Is there a gap in a weighted Motzkin chain?

Each site of an infinite chain has the states |0⟩, |u⟩, |d⟩, and H = Σhᵢ, where hᵢ acts on 2 consecutive sites as P₁ + P₂ + P₃ + P₄, with orthogonal projectors on
P₁: |0u⟩ − 3|u0⟩
P₂: |d0⟩ − 3|0d⟩
P₃: 2|00⟩ − |ud⟩
P₄: |du⟩
Bound Δ, the infimum of the positive spectrum over all finite defects and domain walls between zero-energy states.

All bounds are rounded outwards (lower ones down, upper ones up). The percentage width comes from the printed bounds, as does the percentage after “at least”, which is rounded down.

The moves conserve the count N(u) − N(d). Up to period 3, the repeating patterns on which no term acts are u and d.

Upper bounds. H maps a finite defect in such patterns only to other shapes and positions of it, and any positive level among these is at least Δ (z is the Bloch phase per step, tried at ±1). A search of hundreds of defects for low levels gave these examples:
- …ddd uuu… cannot move. On it H = 1.
- …uuu 0 uuu… only hops, in steps of 1. On it 10H = 10 − 3z − 3z⁻¹. At z = 1 this is 2/5.
- …ddd 0 uuu… reaches more than 1000 shapes. Keeping 3, 10, 40, 200, 1000 of them, always adding the narrowest neighbour (widths up to 2, 6, 21, 101, 501), and minimizing ⟨H²⟩/⟨H⟩, which ignores zero modes, gives Δ ≤ 0.146, 0.10264, 0.10264, 0.10264, 0.10264.

On 3 sites, h₁+h₂ splits the strings on which it acts into connected classes:
000 0ud u0d ud0: [[16,−4,0,−4], [−4,3,−3,0], [0,−3,18,−3], [−4,0,−3,3]]/10, eigenvalues 0, 3/10, 17/10, 2
00u 0u0 u00 uud udu (and 1 more with this spectrum): [[9,−3,0,0,−4], [−3,10,−3,0,0], [0,−3,17,−4,0], [0,0,−4,2,0], [−4,0,0,0,12]]/10, characteristic polynomial (x − 1)(2500x⁴ − 10000x³ + 12275x² − 4550x + 324), eigenvalues 0.0927, 0.484, 1, 1.52, …
0uu u0u uu0 (and 1 more with this spectrum): [[1,−3,0], [−3,10,−3], [0,−3,9]]/10, eigenvalues 0, 7/10, 13/10
0du d0u du0: [[19,−3,0], [−3,2,−3], [0,−3,19]]/10, eigenvalues 1/10, 19/10, 2
duu (and 1 more with this spectrum): 1

Lower bounds. Let εₘ be the least nonzero level of m consecutive terms with open ends. Terms more than 1 apart commute, so their products are ≥ 0, and ‖h‖ ≤ 1. Squaring the block and adding its translates, as Knabe did, then gives Δ ≥ (mεₘ − 1)/(m − 1), which no length below makes positive. More flexibly, a semidefinite program makes Σᵢⱼhᵢhⱼ/(m − |i − j|) − γΣhᵢ/m + Y⊗1 − 1⊗Y ≥ 0 on the block, where Y acts on the excited states of m − 1 terms, within each class of strings that they connect. Over all translates Y cancels and only distant products are missing, so H² ≥ γH and Δ ≥ γ.
m | largest matrix | εₘ ≥ | in the class of | unknowns in Y | γ | seconds
2 | 5 | 0.0926 | 00u | 4 | fails (≈ −0.81) | 0.02
3 | 12 | 0.0768 | 000u | 50 | 0.00837 | 0.08
4 | 30 | 0.0937 | 000uu | 371 | 0.0950 | 0.3
5 | 76 | 0.0964 | 000uuu | 2625 | 0.10217 | 6
6 | 196 | 0.0967 | 000uuuu | – | not run | 0.1

What mattered at m = 4. Each version of that inequality is limited by a worst block state (uncertified), whose products at distance 0, 1, … add up to about the best γ, in units of its energy.
version | % of its energy in the leading parts of h | products by distance | γ
Y = 0 | P₄: 52, P₁: 24, P₂: 24 | 1.000, −1.208, 0.017, 0.0003 | none
no products beyond distance 1 | P₃: 47, P₁: 26, P₂: 26, P₄: 1 | 1.000, −1.247 | none
full | P₄: 50, P₁: 25, P₂: 25, the rest: <1 | 1.0000, −0.9238, 0.0186, 0.0003 | 0.0950

So 0.10217 ≤ Δ ≤ 0.10264, a width of 0.46% of the upper bound. The level ε₆ ≤ 0.0968, with 23, 26, 1, 1, 26, 23% of its energy on successive terms (averaged over its degenerate states), lies at least 5.2% below Δ: the ends put it inside the bulk gap.